Which solvable potential comes closest to the attractive Hellmann potential in two dimensions?

In the continuum in two dimensions, H = −½∇² + V(r) in atomic units, with V(r) = −(1 + 4e^(−5r))/r. With n radial nodes, bound the levels (n = 0, m = 0), (n = 0, |m| = 1), (n = 0, |m| = 2) and (n = 2, m = 0) by pointwise comparison with solvable potentials. Errors, in brackets, are relative to the binding energy.

Bounds are rounded outwards (lower ones down, upper ones up). Errors and the gap come from the printed numbers.

Let U be V plus the centrifugal term. If U − W ≥ c everywhere, min–max puts each level above c plus W's level, and U − W ≤ c puts it below. Each c is proved in interval arithmetic, for rounded parameters. Only some of the forms tried are listed. On each side the last is the best, leaving aside any that barely improves on a simpler one. Errors are measured from the middle of the node count's interval.

For n = 0, m = 0, U = −(1 + 4e^(−5r))/r − 0.125/r², and a validated node count gives −34.074 < E < −34.073.
- The Coulomb form, W = ½[s(s − 1)/r² − b/r], has the level ½[−b²/(2n + 2s)²]. With s = 0.5 and b = 10: W = −0.125/r² − 5/r and U − W ≥ 0, tightest at r = ∞. Adding ½[−(10/1)²] ≈ −50.00 gives E ≥ −50.0 (47%).
- The Eckart form, W = ½[s(s − 1)α²/sinh²(αr) − bα coth(αr)], has the level ½[−b²/(2n + 2s)² − α²(n + s)²] if b > 2α(n + s)². With α = 4.7, s = 0.5 and b = 10: W = −2.76125/sinh²(4.7r) − 23.5 coth(4.7r) and U − W ≥ 18.486, tightest at r ≈ 0.10. Adding ½[−(10/1)² − 2.35²] ≈ −52.761 gives E ≥ −34.28 (0.61%).
- From below, the search found no gain from moving s away from 0.5 in the Coulomb form.
- Coulomb, with s = 0.5 and b = 9.78: W = −0.125/r² − 4.89/r and U − W ≤ 15.5, tightest at r ≈ 0.051. Adding ½[−(9.78/1)²] ≈ −47.82 gives E ≤ −32.3 (5.2%).
- Eckart, with α = 3.5, s = 0.5 and b = 9.92: W = −1.53125/sinh²(3.5r) − 17.36 coth(3.5r) and U − W ≤ 17.429, tightest at r ≈ 0.041 and ∞. Adding ½[−(9.92/1)² − 1.75²] ≈ −50.734 gives E ≤ −33.30 (2.3%).
- From above, the search found no gain from moving s away from 0.5 in the Coulomb form.
The gap is 2.9%. This is how far the two best curves lie from U:
r | 0.011 | 0.035 | 0.087 | 0.18 | 0.31
probability inside r | 2% | 15% | 50% | 85% | 98%
Eckart, below | 0.46 | 0.23 | 0.01 | 0.23 | 1.12
Eckart, above | 1.89 | 0.02 | 0.42 | 1.38 | 1.97

For n = 0, |m| = 1, U = −(1 + 4e^(−5r))/r + 0.375/r², and a validated node count gives −0.2522 < E < −0.2521.
- Kratzer, with s = 1 and b = 1.25: W = −0.625/r and U − W ≥ −0.0939, tightest at r ≈ 2.0. Adding ½[−(1.25/2)²] ≈ −0.1953 gives E ≥ −0.290 (15%).
- The oscillator form, W = ½[s(s − 1)/r² + b²r²], has the level ½[b(4n + 2s + 1)]. With s = 1.5 and b = 0.123: W = 0.375/r² + 0.0075645r² and U − W ≤ −0.3709, tightest at r ≈ 4.1. Adding ½[0.123·4] ≈ 0.2460 gives E ≤ −0.124 (51%).
- Coulomb, with s = 1.5 and b = 2: W = 0.375/r² − 1/r and U − W ≤ 0, tightest at r = ∞. Adding ½[−(2/3)²] ≈ −0.2222 gives E ≤ −0.222 (12%).

For n = 0, |m| = 2, U = −(1 + 4e^(−5r))/r + 1.875/r², and a validated node count gives −0.0800336 < E < −0.0800335.
- Kratzer, with s = 2.33 and b = 1.79: W = 1.54945/r² − 0.895/r and U − W ≥ −0.00847, tightest at r ≈ 6.2. Adding ½[−(1.79/4.66)²] ≈ −0.07377 gives E ≥ −0.0823 (2.8%).
- Oscillator, with s = 2.5 and b = 0.0363: W = 1.875/r² + 0.000658845r² and U − W ≤ −0.16444, tightest at r ≈ 9.1. Adding ½[0.0363·6] ≈ 0.10890 gives E ≤ −0.0555 (31%).
- Coulomb, with s = 2.5 and b = 2: W = 1.875/r² − 1/r and U − W ≤ 0, tightest at r = ∞. Adding ½[−(2/5)²] ≈ −0.0800000 gives E ≤ −0.080000 (0.042%).

For n = 2, m = 0, U = −(1 + 4e^(−5r))/r − 0.125/r², and a validated node count gives −0.1231 < E < −0.1230.
- Eckart, with α = 0.74, s = 0.5 and b = 10: W = −0.06845/sinh²(0.74r) − 3.7 coth(0.74r) and U − W ≥ 3.4431, tightest at r ≈ 3.2. Adding ½[−(10/5)² − 1.85²] ≈ −3.7113 gives E ≥ −0.269 (119%).
- Coulomb, with s = 0.5 and b = 2: W = −0.125/r² − 1/r and U − W ≤ 0, tightest at r = ∞. Adding ½[−(2/5)²] ≈ −0.0800 gives E ≤ −0.080 (35%).

By these comparisons, the step from (n = 0, |m| = 1) up to (n = 2, m = 0) is between −0.05 and 0.21, which leaves their order open.